Klein–Gordon levels of a pion bound to a Gaussian Kr nucleus, from both sides

In the continuum in three dimensions (ħ = c = 1, unit mass), (E − V)²ψ = (1 − ∇²)ψ with V = −0.263 erf(0.43r)/r. This models a fixed nucleus with Z = 36, with rounded parameters and no other forces, and mc² is taken as 139.6 MeV. Bound the lowest positive E for ℓ = 0, ℓ = 1 and ℓ = 2. Errors are relative to the binding energy 1 − E.

Bounds are rounded outwards (lower ones down, upper ones up). Errors come from the printed numbers.

In each sector, and for any φ(r), completing a square gives 1 − ∇² ≥ M = 1 + φ′ + (2ℓ + 2)φ/r − φ². A solution needs (E − V)² ≥ M somewhere, and V ≤ 0, so E ≥ inf L with L = V + √M. From above, a trial energy E < 1 is at or above the level once ⟨(E − V)²⟩ ≥ 1 + ⟨p²⟩ in some state, so any reduced radial function u gives E ≤ ⟨V⟩ + √(1 + ⟨p²⟩ − ⟨V²⟩ + ⟨V⟩²). From a simple start, and with coefficients from convex optimization, each step adds the term that does best and can be rounded and proved in interval arithmetic, with near ties going to the shorter formula. A few of the others, picked by rank, are compared with it, using unrounded and uncertified optima. The tables give L at a few radii, the lower bound's error, and the time to round and prove it. Errors are measured from the middle of a validated node count's interval.

Take ℓ = 0. As V ≥ −0.263/r, N = ½ + √(0.25 − 0.069169) ≈ 0.925242 gives E ≥ N/√(N² + 0.069169) ≥ 0.9618 (38%).
1. With φ = 0.24, M = 0.48/r + 0.9424 and L ≥ 0.9659, tightest at r ≈ 4.0.
2. Adding e^(−0.5r) removes 87% of the error. That gain would be 87% as large with r e^(−r) and 26% with r/√(1 + r²). With φ = 0.222 − 0.222e^(−0.5r), M = 0.444/r + 0.950716 − 0.444e^(−0.5r)/r + 0.209568e^(−0.5r) − 0.049284e^(−r) and L ≥ 0.9716, tightest at r ≈ 3.6 and 7.7.
3. Adding r e^(−r) removes 60% of the error. That gain would be 94% as large with r/(1 + r²) and 22% with r/(10 + r). With φ = 0.216 − 0.206e^(−0.5r) − 0.062r e^(−r), M = 0.432/r + 0.953344 − 0.412e^(−0.5r)/r + 0.191992e^(−0.5r) − 0.228436e^(−r) + 0.088784r e^(−r) − 0.025544r e^(−1.5r) − 0.003844r²e^(−2r) and L ≥ 0.97209, tightest at r ≈ 2.9 and 7.0.
4. Adding 1/(1 + r) removes 67% of the error. That gain would be 88% as large with r e^(−0.2r) and 27% with e^(−0.2r). With φ = 0.2336 − 0.08e^(−0.5r) − 0.111r e^(−r) − 0.1522/(1 + r), φ′ + 2φ/r = 0.4672/r + 0.04(r − 4)e^(−0.5r)/r + 0.111(r − 3)e^(−r) − 0.1522(2 + r)/(r(1 + r)²) and L ≥ 0.97231, tightest at r ≈ 3.0 and 7.7.
A node count gives 0.972417092 < E < 0.972417093.
step | L(1) | L(3.3) | L(6.4) | L(11) | L(20) | error | time
1 | 1.0725 | 0.9669 | 0.9676 | 0.9691 | 0.9699 | 24% | 20 ms
2 | 0.99087 | 0.97166 | 0.97169 | 0.97197 | 0.97322 | 3.0% | 70 ms
3 | 0.97268 | 0.97214 | 0.97212 | 0.97272 | 0.97425 | 1.2% | 0.1 s
4 | 0.97252 | 0.97234 | 0.97236 | 0.97243 | 0.97262 | 0.39% | 0.3 s
u = r e^(−0.2r) has ⟨p²⟩ = 1/25 = 0.04, ⟨V⟩ ≈ −0.046526 and ⟨V²⟩ ≈ 0.002830, so the root is about 1.019478 and E ≤ 0.97296 (2.0%). u = r e^(−0.23√(r² + 9)) has ⟨p²⟩ ≈ 0.040236874, ⟨V⟩ ≈ −0.047208373 and ⟨V²⟩ ≈ 0.002827403, so the root is about 1.019626452 and E ≤ 0.97241808 (0.0036%). The Schrödinger level, near 0.972898 with its rest mass, is too high by about 1.7%.

Take ℓ = 1. As V ≥ −0.263/r, N = ½ + √(2.25 − 0.069169) ≈ 1.97676 gives E ≥ N/√(N² + 0.069169) ≥ 0.991265 (0.48%).
1. With φ = 0.1335, M = 0.534/r + 0.98217775 and L ≥ 0.99104, tightest at r ≈ 5.0 and ∞.
2. Adding r/(25 + r²) removes 86% of the error. That gain would be 99% as large with r/(2 + r). With φ = 0.1316 + 0.028r/(25 + r²), M = 0.5264/r + 0.98268144 + 0.14/(25 + r²) − 0.0073696r/(25 + r²) − 0.056784r²/(25 + r²)² and L ≥ 0.991269, tightest at r ≈ 5.5 and 19.
3. Adding r e^(−r) removes 40% of the error. That gain would be 73% as large with e^(−r). With φ = 0.13173 + 0.02r/(25 + r²) − 0.1r e^(−r), M = 0.52692/r + 0.9826472071 + 0.1/(25 + r²) − 0.0052692r/(25 + r²) − 0.5e^(−r) + 0.126346r e^(−r) − 0.0404r²/(25 + r²)² + 0.004r²e^(−r)/(25 + r²) − 0.01r²e^(−2r) and L ≥ 0.991284, tightest at r ≈ 13.
A node count gives 0.991306857 < E < 0.991306858.
step | L(5) | L(10) | L(18) | L(27) | L(40) | error | time
1 | 0.99107 | 0.99133 | 0.99129 | 0.99124 | 0.99119 | 3.1% | 30 ms
2 | 0.991295 | 0.991290 | 0.991270 | 0.991272 | 0.991279 | 0.44% | 90 ms
3 | 0.991550 | 0.991292 | 0.991285 | 0.991286 | 0.991286 | 0.26% | 0.2 s
u = r² e^(−0.13r) has ⟨p²⟩ = 0.0169, ⟨V⟩ ≈ −0.01705917 and ⟨V²⟩ ≈ 0.00038176, so the root is about 1.00836960 and E ≤ 0.9913105 (0.042%). u = r² e^(−0.134√(r² + 4)) has ⟨p²⟩ ≈ 0.017570039, ⟨V⟩ ≈ −0.017393776 and ⟨V²⟩ ≈ 0.000394046, so the root is about 1.008701411 and E ≤ 0.99130764 (0.0090%).

Take ℓ = 2. As V ≥ −0.263/r, N = ½ + √(6.25 − 0.069169) ≈ 2.9861277 gives E ≥ N/√(N² + 0.069169) ≥ 0.996143910 (0.0015%).
1. With φ = 0.0894, M = 0.5364/r + 0.99200764 and L ≥ 0.99599, tightest at r ≈ 5.0 and ∞.
2. Adding r/(4 + r²) removes 99.8% of the error. That gain would be 99.6% as large with r/(2 + r). With φ = 0.08772 + 0.0146r/(4 + r²), M = 0.52632/r + 0.9923052016 + 0.1022/(4 + r²) − 0.002561424r/(4 + r²) − 0.02941316r²/(4 + r²)² and L ≥ 0.99614366, tightest at r ≈ 35.
A node count gives 0.9961439675 < E < 0.9961439676.
step | L(10) | L(25) | L(38) | L(55) | L(80) | error | time
1 | 0.99627 | 0.99619 | 0.99614 | 0.99610 | 0.99607 | 4.0% | 30 ms
2 | 0.99614886 | 0.99614390 | 0.99614367 | 0.99614385 | 0.99614412 | 0.0080% | 0.1 s
u = r³ e^(−0.088r) has ⟨p²⟩ = 0.007744, ⟨V⟩ ≈ −0.0077146156 and ⟨V²⟩ ≈ 0.0000714109, so the root is about 1.0038586078 and E ≤ 0.996143993 (0.00066%). u = r^2.99 e^(−0.0878r) has ⟨p²⟩ ≈ 0.00776050769, ⟨V⟩ ≈ −0.00772282338 and ⟨V²⟩ ≈ 0.00007161059, so the root is about 1.00386679350 and E ≤ 0.9961439702 (0.000069%).

Without the node counts, the best bounds above put the steps from one of these levels to the next between 2.633 and 2.653 MeV, and between 0.6751 and 0.6785 MeV.